Density-matrix bounds for HPCHNH as it twists about C–N, (5e, 5o)

The model geometry is planar Cs, with these bond lengths in Å: C–N 1.28; C–P 1.81; N–H1 1.02; C–H2 1.10; P–H3 1.43. Angles: P–C–N 123°, H2–C–N 123°, H1–N–C 111°, H3–P–C 93°. Dihedrals: P–C–N–H1 180°, H3–P–C–N 0°. From there the two halves turn rigidly about C–N, until the dihedral H1–N–C–P is θ = 0°, 30°, 60°, 90°, 120°, 150° and 180°. At each point H is the Coulomb Hamiltonian of 5 electrons in the 5 natural orbitals of a doublet CASSCF/cc-pVDZ solution, with 13 inner orbitals kept full. This finite model is defined by its integrals in double precision, and its lower bounds say nothing about the continuum.

Orbitals at 180° (main atomic weights):
1: σ(C–N); N 2p 53%, C 2p 31%
2: π(C–N); N 2p 49%, C 2p 46%
3: P 3pπ
4: π*(C–N); C 2p 53%, N 2p 41%
5: σ*(C–N); C 2p 29%, N 2p 28%, C 2s 24%

E(θ) is H's lowest doublet eigenvalue, in millihartree (mEh) from −434.748 hartree. The correlation energy will mean its depth below Φ, the high-spin determinant of these orbitals with most weight in that state. How do the lower bounds hold up along this path, and what do they prove about its shape?

Energy bounds are rounded outwards (lower ones down, upper ones up). The gaps and percentages that follow come from the printed numbers, and are rounded up where marked ≤.

⟨H⟩ is linear in the one- and two-electron density matrices (the moments), so its minimum under conditions that every state obeys is a lower bound, here certified in interval arithmetic. The minimizing moments are called the optimum. With annihilators a, occupations n = a†a and their total N, ⟨B†B⟩ ≥ 0 for any linear combination B of monomials aa (D), a†a† (Q) or a†a (G). For aaa (T1) or a†aa (T2), the three-electron terms cancel in ⟨B†B + BB†⟩ ≥ 0. With S_z = S = 1/2, the sum rules are ⟨X(N↑ − 3)⟩ = ⟨X(N↓ − 2)⟩ = ⟨XS₊⟩ = 0 for X = 1 or a†a.

Full CI gives the trial state Ψ, which is numerically exact, so the gaps below are the lower bounds' own slack.
θ | natural occupations | weight of Φ | correlation energy | E ≤
0° | 1.98 1.92 1.00 0.07 0.02 | 0.95 | 67.0 | −63.814
30° | 1.98 1.92 1.00 0.08 0.02 | 0.94 | 68.1 | −50.951
60° | 1.98 1.90 1.00 0.10 0.02 | 0.93 | 72.0 | −15.898
90° | 1.99 1.87 1.00 0.13 0.01 | 0.93 | 45.1 | 7.935
120° | 1.98 1.90 1.00 0.10 0.02 | 0.93 | 72.1 | −19.899
150° | 1.98 1.92 1.00 0.08 0.02 | 0.94 | 68.1 | −54.418
180° | 1.98 1.92 1.00 0.07 0.02 | 0.95 | 66.9 | −67.076

Lower bounds, with each gap as a share of the correlation energy:
θ | DQ | DQG | DQG+T1 | DQG+T1+T2
0° | −191.4 (190%) | −65.784 (2.9%) | −64.376 (0.84%) | −63.852 (0.057%)
30° | −177.4 (186%) | −53.03 (3.1%) | −51.504 (0.81%) | −50.991 (0.059%)
60° | −136.7 (168%) | −18.31 (3.4%) | −16.401 (0.70%) | −15.943 (0.063%)
90° | −28.6 (81%) | 6.678 (2.8%) | 7.872 (0.14%) | 7.933 (≤ 0.0045%)
120° | −141.1 (168%) | −22.28 (3.3%) | −20.409 (0.71%) | −19.945 (0.064%)
150° | −181.5 (187%) | −56.47 (3.0%) | −54.976 (0.82%) | −54.458 (0.059%)
180° | −195.3 (192%) | −69.024 (2.9%) | −67.644 (0.85%) | −67.115 (0.058%)
mean seconds | 0.1 | 0.2 | 0.3 | 1.8

Next is the DQG optimum, uncertified. An eigenvalue is the least value of a condition's mean square over B with coefficients of norm 1 (– if above −10⁻⁵).
θ | DQG gap | largest difference from Ψ's occupations | T1 eigenvalue | T2 eigenvalue | gap closed by T1
0° | 1.970 | 0.0054 | −0.0016 | −0.0025 | 71%
30° | 2.079 | 0.0057 | −0.0018 | −0.0029 | 73%
60° | 2.412 | 0.0064 | −0.0025 | −0.0041 | 79%
90° | 1.257 | 0.0016 | −0.0020 | −0.0033 | 95%
120° | 2.381 | 0.0062 | −0.0026 | −0.0041 | 79%
150° | 2.052 | 0.0056 | −0.0018 | −0.0029 | 73%
180° | 1.948 | 0.0053 | −0.0016 | −0.0025 | 71%

At 60°, where the DQG gap is largest in mEh, Ψ has the leading weights |22100⟩ 0.927, |20120⟩ 0.027, |21110⟩ 0.026 (digits are occupations of that point's natural orbitals, in order). The DQG optimum violates T2, for example on orbitals 1 [σ(C–N)], 2 [π(C–N, C–P)], 4 [π*(C–N, C–P)] and 5 [σ*(C–N)]. Take B₁ = a†₄↓a₅↑a₂↑ and B₂ = a†₅↓a₅↑a₁↑ (braces are anticommutators).
rounded mean of | Ψ | DQG
{B₁†, B₁} = n₂↑(1−n₄↓)n₅↑ + (1−n₂↑)n₄↓(1−n₅↑) = n₄↓ − n₂↑n₄↓ + n₂↑n₅↑ − n₄↓n₅↑ | 0.0314 | 0.0332
{B₂†, B₂} = n₁↑n₅↑(1−n₅↓) + (1−n₁↑)(1−n₅↑)n₅↓ | 0.0011 | 0.0002
{B₁†, B₂} = −[n₅↑ + (1−n₅↑)]a†₂↑a†₅↓a₄↓a₁↑ = −a†₂↑a†₅↓a₄↓a₁↑ | 0.0048 | 0.0062
In the last column the cross term's size exceeds the Cauchy–Schwarz limit √(0.0332×0.0002) = 0.0026. For B = B₁ − 4B₂, ⟨B†B + BB†⟩ = 0.0332 + 16×0.0002 − 8×0.0062 = −0.0132, against 0.0106 in Ψ. Alone, this 2×2 block gives E ≥ −18.23, closing 3.3% of the gap.

That optimum also violates T1, for example on orbitals 1 [σ(C–N)], 2 [π(C–N, C–P)] and 5 [σ*(C–N)]. Take B₁ = a₅↑a₂↓a₁↓ and B₂ = a₅↓a₂↑a₁↓.
rounded mean of | Ψ | DQG
{B₁†, B₁} = n₁↓n₂↓n₅↑ + (1−n₁↓)(1−n₂↓)(1−n₅↑) = 1 − n₁↓ − n₂↓ − n₅↑ + n₁↓n₂↓ + n₁↓n₅↑ + n₂↓n₅↑ | 0.0022 | 0.0013
{B₂†, B₂} = n₁↓n₂↑n₅↓ + (1−n₁↓)(1−n₂↑)(1−n₅↓) | 0.0010 | 0.0003
{B₁†, B₂} = [n₁↓ + (1−n₁↓)]a†₂↓a†₅↑a₅↓a₂↑ = a†₂↓a†₅↑a₅↓a₂↑ | 0.0013 | 0.0017
In the last column the cross term's size exceeds the Cauchy–Schwarz limit √(0.0013×0.0003) = 0.0006. For B = B₁ − B₂, ⟨B†B + BB†⟩ = 0.0013 + 0.0003 − 2×0.0017 = −0.0018, against 0.0006 in Ψ. Alone, this 2×2 block gives E ≥ −18.27, closing 1.7% of the gap.

At 90°, Ψ has the leading weights |22100⟩ 0.927, |20120⟩ 0.066, |02102⟩ 0.0044. The DQG optimum violates T1, for example on orbitals 1 [σ(C–N)], 2 [π(C–P)] and 4 [π*(C–P)]. Take B₁ = a₄↑a₁↓a₁↑ and B₂ = a₄↑a₂↓a₂↑.
rounded mean of | Ψ | DQG
{B₁†, B₁} = n₁↑n₁↓n₄↑ + (1−n₁↑)(1−n₁↓)(1−n₄↑) = 1 − n₁↑ − n₁↓ − n₄↑ + n₁↑n₁↓ + n₁↑n₄↑ + n₁↓n₄↑ | 0.0707 | 0.0698
{B₂†, B₂} = n₂↑n₂↓n₄↑ + (1−n₂↑)(1−n₂↓)(1−n₄↑) | 0.0001 | −0.0002
{B₁†, B₂} = [n₄↑ + (1−n₄↑)]a†₁↑a†₁↓a₂↓a₂↑ = a†₁↑a†₁↓a₂↓a₂↑ | 0.0016 | 0.0062
The last column's −0.0002 for B₂ is already impossible, and the cross term makes it worse. For B = B₁ − 7B₂, ⟨B†B + BB†⟩ = 0.0698 − 49×0.0002 − 14×0.0062 = −0.0268, against 0.0532 in Ψ. Alone, this 2×2 block, the better of two tried, gives E ≥ 6.757, closing 6.3% of the gap.

At 180°, Ψ has the leading weights |22100⟩ 0.948, |20120⟩ 0.024, |11111⟩ 0.0094. The DQG optimum violates T2, for example on orbitals 1 [σ(C–N)], 2 [π(C–N)], 4 [π*(C–N)] and 5 [σ*(C–N)]. Take B₁ = a†₄↓a₅↑a₂↑ and B₂ = a†₅↓a₅↑a₁↑.
rounded mean of | Ψ | DQG
{B₁†, B₁} = n₂↑(1−n₄↓)n₅↑ + (1−n₂↑)n₄↓(1−n₅↑) = n₄↓ − n₂↑n₄↓ + n₂↑n₅↑ − n₄↓n₅↑ | 0.0284 | 0.0304
{B₂†, B₂} = n₁↑n₅↑(1−n₅↓) + (1−n₁↑)(1−n₅↑)n₅↓ | 0.0010 | 0.0003
{B₁†, B₂} = −[n₅↑ + (1−n₅↑)]a†₂↑a†₅↓a₄↓a₁↑ = −a†₂↑a†₅↓a₄↓a₁↑ | −0.0046 | −0.0058
In the last column the cross term's size exceeds the Cauchy–Schwarz limit √(0.0304×0.0003) = 0.0030. For B = B₁ + 4B₂, ⟨B†B + BB†⟩ = 0.0304 + 16×0.0003 − 8×0.0058 = −0.0112, against 0.0076 in Ψ. Alone, this 2×2 block gives E ≥ −68.968, closing 2.9% of the gap.

That optimum also violates T1, for example on orbitals 1 [σ(C–N)], 2 [π(C–N)] and 5 [σ*(C–N)]. Take B₁ = a₅↑a₂↑a₁↓ and B₂ = a₅↑a₂↓a₁↑.
rounded mean of | Ψ | DQG
{B₁†, B₁} = n₁↓n₂↑n₅↑ + (1−n₁↓)(1−n₂↑)(1−n₅↑) = 1 − n₁↓ − n₂↑ − n₅↑ + n₁↓n₂↑ + n₁↓n₅↑ + n₂↑n₅↑ | 0.0065 | 0.0063
{B₂†, B₂} = n₁↑n₂↓n₅↑ + (1−n₁↑)(1−n₂↓)(1−n₅↑) | 0.0010 | 0.0003
{B₁†, B₂} = [n₅↑ + (1−n₅↑)]a†₁↓a†₂↑a₂↓a₁↑ = a†₁↓a†₂↑a₂↓a₁↑ | −0.0024 | −0.0028
In the last column the cross term's size exceeds the Cauchy–Schwarz limit √(0.0063×0.0003) = 0.0014. For B = B₁ + 2B₂, ⟨B†B + BB†⟩ = 0.0063 + 4×0.0003 − 4×0.0028 = −0.0037, against 0.0009 in Ψ. Alone, this 2×2 block gives E ≥ −68.993, closing 1.6% of the gap.

One point's lower bound and another's upper bound enclose E(90°) − E(180°), which the trial energies put at 75.011.
conditions | at least | at most | width over that
DQG | 6.678 − (−67.076) = 73.754 | 7.935 − (−69.024) = 76.959 | 4.3%
DQG+T1 | 7.872 − (−67.076) = 74.948 | 7.935 − (−67.644) = 75.579 | 0.84%
DQG+T1+T2 | 7.933 − (−67.076) = 75.009 | 7.935 − (−67.115) = 75.05 | 0.055%
DQG proves that 180° is the lowest of these points in this orbital space, whereas DQ cannot rule out 0°, 30°, 60°, 120° or 150°.